A waveguide of width 3 with three bulges

x | 0 | 4 | 6 | 10 | 11 | 17 | 21 | 23 | 25 | 31
ceiling | 3 | 5 | 0 | 1 | −2 | 0 | −1 | 0 | −2 | −3
floor | 0 | −1 | −3 | −3 | −4 | −5 | −7 | −6 | −7 | −6

Two hard walls run straight between these heights, and level beyond them. Bound the eigenvalues λₙ of −∇² below the continuum.

Bounds are rounded outwards (lower ones down, upper ones up), and all levels with the potential V are rounded down. Gaps and percentages come from the printed numbers.

The continuum's edge is π²/9 = 1.096623. A cross-section of width w costs at least V = π²/w², so the lowest level of −f″ + Vf is a lower bound. Trial states f(x) times the local transverse ground state instead see W = V + (π²(a² + ab + b²)/3 + (a − b)²/4)/w², where a and b are the floor's and ceiling's slopes. So every level of −f″ + Wf is an upper bound (Born–Huang).

x | w | a, b | Ww²
0 to 4 | 3 to 6 | −1/4, 1/2 | 17π²/16 + 9/64 = 10.63
4 to 6 | 6 to 3 | −1, −5/2 | 17π²/4 + 9/16 = 42.51
6 to 10 | 3 to 4 | 0, 1/4 | 49π²/48 + 1/64 = 10.09
10 to 11 | 4 to 2 | −1, −3 | 16π²/3 + 1 = 53.64
11 to 17 | 2 to 5 | −1/6, 1/3 | 37π²/36 + 1/16 = 10.21
17 to 21 | 5 to 6 | −1/2, −1/4 | 55π²/48 + 1/64 = 11.32
21 to 23 | 6 | 1/2, 1/2 | 5π²/4 = 12.34
23 to 25 | 6 to 5 | −1/2, −1 | 19π²/12 + 1/16 = 15.69
25 to 31 | 5 to 3 | 1/6, −1/6 | 109π²/108 + 1/36 = 9.989

At the energy edge − κ², the solution that decays on the left starts with f′/f = κ. By Sturm, a level lies lower exactly if f has a node or ends with f′/f < −κ. In unit steps, integrate with each step's least V at κ = 0.87, and with its largest W at κ = 0.8. The integration carries unrounded values.

to x | w there | least V | f′/f | largest W | f′/f
1 | 15/4 | 0.702 | 0.671 | 1.181 | 0.841
2 | 9/2 | 0.487 | 0.495 | 0.756 | 0.631
3 | 21/4 | 0.358 | 0.344 | 0.525 | 0.431
4 | 6 | 0.274 | 0.205 | 0.386 | 0.249
5 | 9/2 | 0.274 | 0.114 | 2.099 | 1.155
6 | 3 | 0.487 | 0.230 | 4.723 | 2.047
7 | 13/4 | 0.934 | 0.611 | 1.121 | 0.965
8 | 7/2 | 0.806 | 0.664 | 0.955 | 0.762
9 | 15/4 | 0.702 | 0.620 | 0.824 | 0.648
10 | 4 | 0.617 | 0.557 | 0.718 | 0.556
11 | 2 | 0.617 | 0.537 | 13.409 | 3.595
12 | 5/2 | 1.579 | 1.032 | 2.552 | 1.517
13 | 3 | 1.097 | 0.896 | 1.633 | 1.127
14 | 7/2 | 0.806 | 0.732 | 1.134 | 0.874
15 | 4 | 0.617 | 0.590 | 0.833 | 0.680
16 | 9/2 | 0.487 | 0.468 | 0.638 | 0.518
17 | 5 | 0.395 | 0.358 | 0.504 | 0.374
18 | 21/4 | 0.358 | 0.277 | 0.453 | 0.270
19 | 11/2 | 0.326 | 0.206 | 0.411 | 0.175
20 | 23/4 | 0.299 | 0.136 | 0.374 | 0.077
21 | 6 | 0.274 | 0.061 | 0.343 | −0.039
22 | 6 | 0.274 | −0.006 | 0.343 | −0.164
23 | 6 | 0.274 | −0.074 | 0.343 | −0.340
24 | 11/2 | 0.274 | −0.152 | 0.519 | −0.420
25 | 5 | 0.326 | −0.195 | 0.628 | −0.427
26 | 14/3 | 0.395 | −0.175 | 0.459 | −0.743
27 | 13/3 | 0.453 | −0.079 | 0.532 | −2.431
28 | 4 | 0.526 | 0.104 | 0.624 | node
29 | 11/3 | 0.617 | 0.327 | 0.743 | –
30 | 10/3 | 0.734 | 0.525 | 0.899 | –
31 | 3 | 0.888 | 0.685 | 1.110 | –

The first ends above −0.87 with no node, so no level is below 0.3397. The second has a node, so λ₁ ≤ 0.4567. These and finer steps give these levels, where with V only the first is a bound:

step | levels with V | with W
1 | 0.3486, 0.5018, 0.5129, 0.6892, 0.8454, 0.8802, 1.0117, 1.0749 | 0.4532, 0.6467, 0.8033, 0.9197, 1.0310
1/4 | 0.3585, 0.5340, 0.5570, 0.7174, 0.9094, 0.9361, 1.0861 | 0.4378, 0.6157, 0.7681, 0.8173, 0.9856
1/32 | 0.3616, 0.5406, 0.5762, 0.7261, 0.9223, 0.9610 | 0.4337, 0.6072, 0.7586, 0.7927, 0.9732

Cutting off a lead 1.5 widths down with a Robin wall of coefficient κ leaves a tail that costs at least its threshold minus κ². So λₙ is at least the smaller of that and the cut region's n-th level, which finite elements bound by Lehmann–Goerisch. The same functions, with tails that decay at the rate κ, give upper bounds. Binding is the edge minus the upper bound.

n | κ | lower | upper | binding/edge | gap/binding
1 | 0.8359 | 0.397708 | 0.397710 | 63.7% | 0.00029%
2 | 0.7214 | 0.576028 | 0.576030 | 47.5% | 0.00038%
3 | 0.6043 | 0.731359 | 0.731360 | 33.3% | 0.00027%
4 | 0.5909 | 0.747325 | 0.747327 | 31.9% | 0.00057%
5 | 0.3913 | 0.943420 | 0.943422 | 14.0% | 0.0013%

Neumann cuts at x = 0 and 31 leave level 6 at or above 1.110, so exactly five levels lie below the edge. Of the binding energies of the first five, in steps of 1/32, V gives 105%, 107%, 142%, 106% and 114%, and W gives 95%, 94%, 93%, 87% and 81%. The stepped V also has one spurious level.